Free energy of a mixed-spin Heisenberg cluster of seven sites

Quantum spins a, b, c, f of size 1 and d, e, g of size 1/2 have H = ΣJ S·S′ = 3 (a·b + d·e + d·g) + a·e + b·e + c·g + d·f + f·g. With ħ and Boltzmann's constant 1, bound F = −T ln Z at T = 2.

Bounds are rounded outwards (lower ones down, upper ones up), and the gaps between them come from the printed numbers.

There are 3⁴ × 2³ = 648 states. With X = S(S + 1) = 2 and 3/4, the means mₙ of Hⁿ over them are m₁ = 0, m₂ = ΣJ²XX′/3 = (9×2² + 5×(3/4)×2 + 2×9×(3/4)²)/3 = 143/8 and, with two triangles, abe and dfg, m₃ = (2/3)ΣΠ(JX) − ΣJ³XX′/6 = (2/3)(9 + 27/8) − (1167/8)/6 = −257/16. Exact integer traces give the next ones as 66091/96, −350075/192, 13917335/384, −130250225/768.

Adding angular momenta, 3 a·b ≥ −6, e·(a + b) ≥ −3/2, g·(c + f) ≥ −3/2, 3 d·(e + g) ≥ −3 and d·f ≥ −1, so H ≥ −13. Parallel spins give the ceiling 7.

Z/648 is the mean over the spectrum of φ(x) = exp(−(1/2)x), whose derivatives alternate in sign. A Gauss, Radau or Lobatto rule replaces the spectrum by a few weighted nodes with the same first K moments. It fixes none, one or both of those two ends as nodes, and the others are the roots of an orthogonal polynomial. By Hermite's remainder it overestimates Z if it has a node at −13, and otherwise underestimates it.
K = 2: Radau gives (11/115) φ(−13) + (104/115) φ(11/8) ≈ 63.62 + 0.45, so F ≥ −21.268.
   Radau gives (392/535) φ(−143/56) + (143/535) φ(7) ≈ 2.627 + 0.008, so F ≤ −14.885.
K = 3: Lobatto gives 0.03891 φ(−13) + 0.7544 φ(−1.247) + 0.2067 φ(7) ≈ 25.88 + 1.41 + 0.01, so F ≥ −19.562.
   Gauss, from the roots of 1144x² + 1028x − 20449, gives 0.4472 φ(−4.701) + 0.5528 φ(3.802) ≈ 4.691 + 0.083, so F ≤ −16.074.
K = 4: Radau, from the roots of 957138x² − 909571x − 14675564, gives 0.015313 φ(−13) + 0.52642 φ(−3.4693) + 0.45827 φ(4.4196) ≈ 10.19 + 2.98 + 0.05, so F ≥ −18.112.
   Radau, from the roots of 256818x² + 1183669x − 2157344, gives 0.2872 φ(−6.007) + 0.5828 φ(1.398) + 0.1300 φ(7) ≈ 5.789 + 0.290 + 0.004, so F ≤ −16.558.
K = 5: Lobatto, from the roots of x² + 2.692x − 10.79, gives 0.007115 φ(−13) + 0.3687 φ(−4.896) + 0.5154 φ(2.204) + 0.1088 φ(7) ≈ 4.732 + 4.264 + 0.171 + 0.003, so F ≥ −17.380.
   Gauss, from the roots of x³ + 2.58830x² − 36.1887x − 30.2034, gives 0.174664 φ(−7.09106) + 0.5141 φ(−0.8028) + 0.3112 φ(5.306) ≈ 6.054 + 0.768 + 0.022, so F ≤ −16.794.
K = 6: Radau, from the roots of x³ + 0.47299x² − 34.179x + 2.2302, gives 0.003219 φ(−13) + 0.24132 φ(−6.1186) + 0.4891 φ(0.06532) + 0.2664 φ(5.580) ≈ 2.141 + 5.143 + 0.473 + 0.016, so F ≥ −17.050.
   Radau, from the roots of x³ + 6.60770x² − 17.6634x − 63.9675, gives 0.114081 φ(−7.82040) + 0.42942 φ(−2.3172) + 0.3770 φ(3.530) + 0.07948 φ(7) ≈ 5.6937 + 1.3679 + 0.0645 + 0.0024, so F ≤ −16.875.

Twenty traces took 0.2 s. Gaps are relative to −T ln 648 − F, which is 3.97 at the last row's midpoint, and K = 11 is skipped.
K | F ≥ | F ≤ | gap
6 | −17.050 | −16.875 | 4.4%
7 | −16.951 | −16.904 | 1.2%
8 | −16.925 | −16.912 | 0.33%
9 | −16.9174 | −16.9149 | 0.063%
10 | −16.91584 | −16.91539 | 0.011%
12 | −16.915513 | −16.915500 | 0.00033%
13 | −16.9155044 | −16.9155025 | 4.8×10⁻⁵%
For the lower bound at K = 6, the bond-by-bond floor −31/2 gives −17.166, and the floor −10.05 from a certified diagonalization gives −16.957.

The susceptibility has χT = tr M²e^(−H/T)/Z, with M = ΣSᶻ. The same rules bound that trace, on the spectrum weighted by M², and it is divided by the opposite bound on Z. The mean of M² over all states is ΣX/3 = 41/12, that of M²H is (2/9)ΣJXX′ = 61/12, and higher powers of H give 17971/288, 30329/192, 875647/384, 3807769/768. With K = 12:
T | F ≥ | F ≤ | χT ≥ | χT ≤
8 | −52.927 | −52.926 | 2.810 | 2.811
4 | −28.118 | −28.117 | 2.324 | 2.325
2 | −16.916 | −16.915 | 1.759 | 1.760
1 | −12.494 | −12.488 | 1.34 | 1.37
1/2 | −11.35 | −10.93 | 0.47 | 3.47